The least kinetic energy at given moments

(a) A state of a particle on the line has ⟨y⟩ = 87/37, ⟨y²⟩ = 501/74, ⟨y³⟩ = 3405/148 and ⟨y⁴⟩ = 90, where y = e^(−x). Bound the least possible value T of ‖∇ψ‖² for such a state, with ‖ψ‖ = 1.
(b) As in (a), with ⟨y⟩ = 219/196, ⟨y²⟩ = 87/56, ⟨y³⟩ = 4035/1568 and ⟨y⁴⟩ = 1935/392.

Bounds are rounded outwards (lower ones down, upper ones up). Gaps and percentages come from the rounded numbers as printed.

(a) Every real W(x) gives T ≥ ⟨W′ − W²⟩. For W = ΣaᵢWᵢ that is a·b − a·Ma, with bᵢ = ⟨Wᵢ′⟩ and Mᵢⱼ = ⟨WᵢWⱼ⟩, and it is largest at Ma = b/2.

Take W₁ = 1:
  b₁ = 0
  M₁₁ = 1
That gains nothing.

Add W₂ = y:
  b₂ = ⟨−y⟩ = −87/37
  M₁₂ = ⟨y⟩ = 87/37
  M₂₂ = ⟨y²⟩ = 501/74
The best field is W = 2523/1133 − 1073y/1133, so T ≥ (−(1073/1133)·(−87/37))/2 = 2523/2266 > 1.11341.

Add W₃ = y²:
  b₃ = ⟨−2y²⟩ = −501/37
  M₁₃ = ⟨y²⟩ = 501/74
  M₂₃ = ⟨y³⟩ = 3405/148
  M₃₃ = ⟨y⁴⟩ = 90
The best field is W = −6498y²/413597 − 354596y/413597 + 877773/413597, so T ≥ (−(354596/413597)·(−87/37) − (6498/413597)·(−501/37))/2 > 1.11432.

The given moments are those of ψ = (1 + 3y)φ with φ = y^(3/2) e^(−y), as follows from ⟨yⁿ⁺¹⟩/⟨yⁿ⟩ = (n + 3)/2 under φ². In those averages
  norm = ⟨9y² + 6y + 1⟩ = 27 + 9 + 1 = 37
  kinetic = ⟨9y⁴ − 39y³ + 133y²/4 + 39y/2 + 9/4⟩ = 405/2 − 585/2 + 399/4 + 117/4 + 9/4 = 165/4
so T ≤ (165/4)/37 = 165/148 < 1.11487.

So 1.11432 ≤ T ≤ 1.11487, a gap of 0.049% of the upper bound. The successive lower bounds 1.11341 and 1.11432 reach 99.87% and 99.951% of it.

(b) Take W₁ = 1:
  b₁ = 0
  M₁₁ = 1
That gains nothing.

Add W₂ = y:
  b₂ = ⟨−y⟩ = −219/196
  M₁₂ = ⟨y⟩ = 219/196
  M₂₂ = ⟨y²⟩ = 87/56
The best field is W = 15987/7814 − 7154y/3907, so T ≥ (−(7154/3907)·(−219/196))/2 = 15987/15628 > 1.02297.

Add W₃ = y²:
  b₃ = ⟨−2y²⟩ = −87/28
  M₁₃ = ⟨y²⟩ = 87/56
  M₂₃ = ⟨y³⟩ = 4035/1568
  M₃₃ = ⟨y⁴⟩ = 1935/392
The best field is W = −82152y²/914663 − 1449322y/914663 + 3494049/1829326, so T ≥ (−(1449322/914663)·(−219/196) − (82152/914663)·(−87/28))/2 > 1.02477.

The given moments are those of ψ = (1 + 3y)φ with φ = y^(3/2) e^(−2y), as follows from ⟨yⁿ⁺¹⟩/⟨yⁿ⟩ = (n + 3)/4 under φ². In those averages
  norm = ⟨9y² + 6y + 1⟩ = 27/4 + 9/2 + 1 = 49/4
  kinetic = ⟨36y⁴ − 66y³ + 49y²/4 + 33y/2 + 9/4⟩ = 405/8 − 495/8 + 147/16 + 99/8 + 9/4 = 201/16
so T ≤ (201/16)/(49/4) = 201/196 < 1.02552.

So 1.02477 ≤ T ≤ 1.02552, a gap of 0.073% of the upper bound. The successive lower bounds 1.02297 and 1.02477 reach 99.75% and 99.927% of it.